Gap of a frustration-free condensate with 3 modes

N bosons with annihilators a, b, c have the Hamiltonian H/N, where H = 3B₁†B₁ + B₂†B₂ + 3B₃†B₃ + B₄†B₄ + B₅†B₅ + 2B₆†B₆ and
B₁ = a² − ab
B₂ = a² − b²
B₃ = a² − c²
B₄ = ab − b²
B₅ = ac − c²
B₆ = b² − bc
Bound the least nonzero level Δ as N → ∞.

All bounds are rounded outwards (lower ones down, upper ones up). The percentage width comes from the printed bounds.

H is a sum of positive terms hᵢⱼ, one for each pair of particles. On monomials in the creation operators it acts by differentiation, and is an integer matrix. Two particles: H = [[14,−3,0,−2,0,−6], [−6,4,0,−2,0,0], [0,0,1,0,0,−2], [−2,−1,0,8,−2,0], [0,0,0,−4,2,0], [−6,0,−1,0,0,8]] on a²,ab,ac,b²,bc,c². So a pair term has norm at most 18.825.

Upper bounds. A condensate φ on which every B vanishes has zero energy. Move one boson to an eigenvector of the weighted sum of ∇B∇Bᵀ/|φ|². That state is an eigenstate of H/N up to an error of order 1/√N, so each nonzero eigenvalue x is at least Δ. For example, by amplitudes a:b:c,
1:1:1 has [[21,−8,−13], [−8,10,−2], [−13,−2,15]]/3, x(3x² − 46x + 146) = 0, so Δ ≤ (23 − √91)/3 ≤ 4.4869.

Lower bounds. H² sums products of pair terms that coincide (≥ 0), share one particle (T) or are disjoint (R ≥ 0). If T + tR ≥ κH for n particles and some fixed t, averaging over the n-subsets of N particles gives T + tR(n − 3)/(N − 3) ≥ κH(N − 2)/(n − 2). For large N the left side is at most H², so Δ ≥ κ/(n − 2). For n = 3, κ is the least generalized eigenvalue away from the zero mode. On the class of connected states on which H acts:
a³,a²b,a²c,ab²,abc,ac²,b³,b²c,bc²,c³: H = [[42,−6,0,−2,0,−6,0,0,0,0], [−18,22,0,−8,0,0,−6,0,−6,0], [0,0,16,0,−3,−2,0,−2,0,−18], [−6,−8,0,16,−2,0,−6,0,0,0], [0,0,−6,−4,7,0,0,−2,−2,0], [−18,0,−2,0,0,10,0,0,0,−6], [0,−2,0,−2,0,0,24,−4,0,0], [0,0,−2,0,−1,0,−12,12,−4,0], [0,−6,0,0,−1,0,0,−4,12,0], [0,0,−6,0,0,−2,0,0,0,24]], T = [[1230,−264,0,−30,0,−180,48,0,36,36], [−792,378,0,−140,12,72,−114,40,−72,0], [0,0,130,12,−15,−10,24,−12,6,−312], [−90,−140,12,202,−26,24,−156,20,16,0], [0,24,−30,−52,28,12,48,−6,−20,0], [−540,72,−10,24,6,116,0,4,0,−114], [48,−38,8,−52,8,0,414,−104,16,0], [0,40,−12,20,−3,4,−312,112,−54,0], [108,−72,6,16,−10,0,48,−54,72,0], [36,0,−104,0,0,−38,0,0,0,390]], κ = −1.750
That proves nothing.

Lower bounds on Δ as n grows. Knabe's version uses only the n-particle gap ε and the pair term's norm, and the other columns are κ/(n − 2):
n | largest matrix | gap ε of H ≥ | Knabe (ε − 18.825)/(n − 2) | t = 0 | t = 1 | t = 100 | seconds
3 | 10 | 5.366 | none | fails (≈ −1.8) | fails (≈ −1.8) | fails (≈ −1.8) | 0.01
4 | 15 | 10.11 | none | 0.255 | 1.33 | 4.37 | 0.02
5 | 21 | 14.8 | none | 1.15 | 2.43 | 4.449 | 0.02
7 | 36 | 24.11 | 1.057 | 1.94 | 3.29 | 4.469 | 0.03
10 | 66 | 37.82 | 2.37 | 2.38 | 3.76 | 4.4773 | 0.04
15 | 136 | 60.41 | 3.19 | 2.65 | 4.05 | 4.4813 | 0.08
25 | 351 | 105.3 | 3.75 | 2.84 | 4.24 | 4.4838 | 0.7

So 4.4838 ≤ Δ ≤ 4.4869, a width of 0.069% of the upper bound. A worst state (uncertified) at n = 25, t = 100 has mean composition 32:35:33%, against 33:33:33% (100% in all before rounding) for the best condensate above.